Freezing one spin at a time: a lower bound for a C₁₁H₁₁ cation with one square in the Hubbard model

The neutral parent is C₁₁H₁₁, with the SMILES [CH2]C(=C)C1=C(C=C)C=C1C=C. Its 11 carbons, numbered in that order, have one π orbital each, and the 11 bonds are 1–2–3, 4–5–6–7, 8–9–10–11, 2–4, 4–9 and 5–8. The Hamiltonian is H = −t Σ hᵢⱼ + U Σ nᵢ↑nᵢ↓, where hᵢⱼ = Σσ (c†ᵢσ cⱼσ + h.c.) hops along a bond. Here t = 1 and U = 3, so energies are in units of t.

We bound E₀, the lowest energy of this finite lattice model with 10 π electrons, from below using only 11×11 matrices.

Bounds are rounded outwards (lower ones down, upper ones up), unless marked “about”. Gaps and percentages come from the printed numbers.

The Hückel levels are ±2.428, ±1.548, ±1.414, ±0.841 and 0 (three times), so 10 free electrons leave an open shell, with two in the three orbitals at 0. Minimizing the one-body part and the interaction separately gives about −12.46. From above, the best determinant found, with Sᶻ = 1, gives −6.922 and a Lanczos vector of spin 1 over 213,444 determinants gives E₀ ≤ −7.919, a correlation energy of 0.997.

Every multiplet has a state with five electrons of each spin. Write H = H↑ + H↓, where H↑ has the up spins' one-body terms and half of the interaction. The down electrons don't move in H↑ (a Falicov–Kimball model), so its minimum is found by freezing them on five atoms, raising those by 1.5, and filling the lowest five levels. H↓ has the same minimum. There are 462 patterns, in 185 symmetry classes, and all were bounded in interval arithmetic in 0.01 s. These are the lowest eight and the highest two. A bond is cut if just one of its ends holds a frozen electron.

frozen on | equivalent patterns | bonds cut | moving electrons there | energy ≥
{1, 3, 4, 6, 8} | 2 | 9 | 0.82 | −4.5249
{1, 3, 6, 8, 10} | 1 | 8 | 0.83 | −4.4056
{1, 5, 7, 9, 11} | 2 | 9 | 0.84 | −4.4035
{1, 3, 4, 7, 8} | 2 | 8 | 0.87 | −4.4019
{1, 3, 5, 7, 11} | 2 | 7 | 0.83 | −4.3799
{1, 3, 4, 6, 10} | 1 | 9 | 0.86 | −4.3766
{1, 3, 4, 7, 10} | 2 | 8 | 0.83 | −4.3211
{1, 3, 7, 8, 10} | 2 | 7 | 0.83 | −4.3073
{2, 6, 7, 9, 10} | 2 | 7 | 0.76 | −3.5962
{2, 5, 6, 7, 10} | 2 | 7 | 0.74 | −3.5613

With {1, 3, 4, 6, 8} frozen, the filled levels are −1.905, −1.229, −0.946, −0.445 and 0, and the next is 1.200. Before rounding, the filled levels add up to the table's first energy, so E₀ ≥ 2×(−4.5249) = −9.0498. That closes 75% of the distance from −12.46 to the upper bound and leaves 113% of the correlation energy.

Nothing yet makes the frozen and the moving electrons share one density, as the two spins do at Sᶻ = 0 in any multiplet. Adding Σ wᵢ(nᵢ↑ − nᵢ↓) to H↑ and subtracting it from H↓ leaves H unchanged, and keeps the halves mirror images. A moving electron now pays wᵢ and a frozen one −wᵢ. The table gives mean densities per spin and atom for the pattern above, each rounded on its own, and tuned values of w, with w₁ = 0.

equivalent atoms | frozen | moving | trial state | w
1, 3 | 1 | 0.11 | 0.50 | 0
2 | 0 | 0.71 | 0.50 | 0.19
4 | 1 | 0.20 | 0.48 | 0.07
5, 9 | 0 | 0.73 | 0.39 | 0.11
6, 10 | 1/2 | 0.37 | 0.45 | 0.16
7, 11 | 0 | 0.75 | 0.44 | 0.07
8 | 1 | 0.16 | 0.47 | 0.04

lowest patterns now | bonds cut | filled levels' sum ≥ | Σw over the pattern | energy ≥
{1, 5, 7, 9, 11} | 9 | −3.9125 | 0.36 | −4.2725
{1, 2, 5, 7, 11} | 7 | −3.8277 | 0.44 | −4.2677
{1, 2, 5, 7, 9} | 9 | −3.7873 | 0.48 | −4.2673
{1, 5, 7, 9, 10} | 8 | −3.8162 | 0.45 | −4.2662
{4, 6, 7, 8, 10} | 8 | −3.7650 | 0.5 | −4.2650
{1, 3, 4, 6, 10} | 9 | −3.8718 | 0.39 | −4.2618

So E₀ ≥ 2×(−4.2725) = −8.5450, and the gap shrinks by 45%, to 63% of the correlation energy. For other U and electron numbers N the same steps give:

U | N | a lowest pattern at w = 0 | bonds cut | E₀ ≥ | with tuned w | E₀ ≤ (determinant)
−4 | 10 | {2, 5, 7, 9, 11} | 11 | −27.016 | −26.806 | −24.969
0.5 | 10 | {1, 3, 4, 6, 8} | 9 | −11.746 | −11.618 | −11.444
2 | 10 | {1, 3, 4, 6, 8} | 9 | −9.967 | −9.547 | −8.506
4 | 10 | {1, 3, 4, 6, 8} | 9 | −8.304 | −7.781 | −5.799
8 | 10 | {1, 3, 4, 6, 8} | 9 | −6.410 | −6.010 | −3.775
16 | 10 | {1, 3, 6, 7, 11} | 4 | −5.385 | −4.784 | −2.890
3 | 8 | {1, 3, 7, 8} | 5 | −10.349 | −9.391 | −8.027
3 | 12 | {2, 5, 6, 7, 9, 11} | 9 | −6.050 | −5.545 | −3.922